Exact dimer ground states of a spin-(½, ½, 3/2, 3/2) chain with two dimers per cell

Each cell n ∈ ℤ has spins aₙ, bₙ, cₙ and dₙ of lengths ½, ½, 3/2 and 3/2 (ħ = 1), in that order. With Tₙ = aₙ + bₙ and Uₙ = cₙ + dₙ,

H = D + λV, D = Σₙ [0.5 Tₙ² + 0.5 Uₙ²], V = Σₙ [dₙ·Tₙ + aₙ₊₁·Tₙ].

Singlets on these dimers have energy 0. Bracket the range −λ₋ ≤ λ ≤ λ₊ in which no state is lower.

Bounds are rounded outwards (lower ones down, upper ones up), but values after ≈ are rounded to the nearest. Percentages come from the printed bounds.

If C is a spin, or a sum of spins, outside a dimer of total spin T, and has length at most ℓ, then −r T²/2 ≤ C·T ≤ ℓ T²/2, with r = 1 for ℓ = ½ and ℓ + 1 otherwise, the triplet being the worst case. H ≥ 0 as long as each dimer's term in D pays for its terms in λV.

For λ > 0, the terms of V, grouped by dimer, obey (dₙ + aₙ₊₁)·Tₙ ≥ −3 Tₙ²/2, so λ₊ ≥ 1/3. H is also the sum of the translates of

0.5 T₁² + 0.5 U₁² + λ[d₁·T₁ + a₂·T₁],

which on a₁…a₂ first turns negative at |λ| = 0.5101 for total spin ½, 0.8486 for 3/2, 1.8943 for 5/2 and 6.5642 for 7/2 (and no sooner for any other), so λ₊ ≥ 0.51.

Any state with ⟨λV⟩ < 0 wins once |λ| > ⟨D⟩/|⟨V⟩|. Trial states that gained little or nothing are left out. As a product state that repeats every two cells, couple b₁ + c₁ (spin 2) with d₁ to total spin ½, pointing up, so that ⟨b₁·d₁⟩ = −9/8, ⟨c₁·d₁⟩ = −27/8, ⟨bᶻ₁⟩ = 1/4, ⟨cᶻ₁⟩ = 3/4 and ⟨dᶻ₁⟩ = −1/2; likewise b₂ + c₂ with d₂, pointing down; point a₁ up and a₂ down. Per cell this has ⟨D⟩ = 5/4 and ⟨V⟩ = −7/4, so λ₊ ≤ 5/7 ≈ 0.7143. The best state of a finite run, with singlets elsewhere, gives λ₊ ≤ 0.6573 on a₁…b₂ (total spin 1) and 0.6019 on a₁…d₂ (1). Matrix-product states of bond dimension χ give λ₊ ≤ 1.0771/1.9786 ≤ 0.5444 (χ = 8), 0.9438/1.7544 ≤ 0.538 (χ = 16) and 0.9510/1.7699 ≤ 0.5374 (χ = 32). Sharing each term among its copies in a cluster, equally or optimally, gives these lower bounds on λ₊:

best cluster tried of each length | equal shares | optimized | short of 0.5374 by | time
a₁…a₂ | 0.510 | 0.510 | 5.1% | 0.03 s
d₁…a₃ | 0.510 | 0.510 | 5.1% | 0.04 s
c₁…a₃ | 0.441 | 0.510 | 5.1% | 0.1 s
a₁…d₂ | 0.475 | 0.519 | 3.4% | 0.8 s
a₁…a₃ | 0.510 | 0.524 | 2.5% | 4 s

So 0.524 ≤ λ₊ ≤ 0.5374. The lower bound comes from the row a₁…a₃, and the upper from the state with χ = 32, by separate certificates that are not printed.

For λ < 0, the terms of −V, grouped by dimer, obey −(dₙ + aₙ₊₁)·Tₙ ≥ −2 Tₙ²/2, so λ₋ ≥ 1/2. H is also the sum of the translates of

0.5 T₁² + 0.5 U₁² + λ[d₁·T₁ + a₂·T₁],

which on a₁…a₂ first turns negative at |λ| = 1.7622 for total spin ½, 0.7155 for 3/2, 1.2814 for 5/2 and 2.2228 for 7/2 (and no sooner for any other), so λ₋ ≥ 0.715.

As a product state that repeats every cell, couple b₁ + d₁ (spin 2) with c₁ to total spin ½, pointing up, so that ⟨b₁·c₁⟩ = −9/8, ⟨c₁·d₁⟩ = −27/8, ⟨bᶻ₁⟩ = 1/4, ⟨dᶻ₁⟩ = 3/4 and ⟨cᶻ₁⟩ = −1/2; point a₁ up. Per cell this has ⟨D⟩ = 5/4 and ⟨V⟩ = 3/2, so λ₋ ≤ 5/6 ≈ 0.8333. Finite runs give λ₋ ≤ 0.8246 on a₁…b₂ (total spin 1) and 0.7766 on a₁…d₂ (1). Matrix-product states give λ₋ ≤ 1.2974/1.7694 ≤ 0.7333 (χ = 4) and 1.2588/1.7295 ≤ 0.7279 (χ = 8). Clusters give these lower bounds on λ₋:

best cluster tried of each length | equal shares | optimized | short of 0.7279 by | time
a₁…a₂ | 0.715 | 0.715 | 1.8% | 0.03 s
d₁…a₃ | 0.715 | 0.715 | 1.8% | 0.05 s
c₁…a₃ | 0.629 | 0.715 | 1.8% | 0.2 s
a₁…d₂ | 0.634 | 0.7208 | 0.98% | 0.8 s
a₁…a₃ | 0.715 | 0.7225 | 0.74% | 5 s

So 0.7225 ≤ λ₋ ≤ 0.7279. The lower bound comes from the row a₁…a₃, and the upper from the state with χ = 8, by separate certificates that are not printed.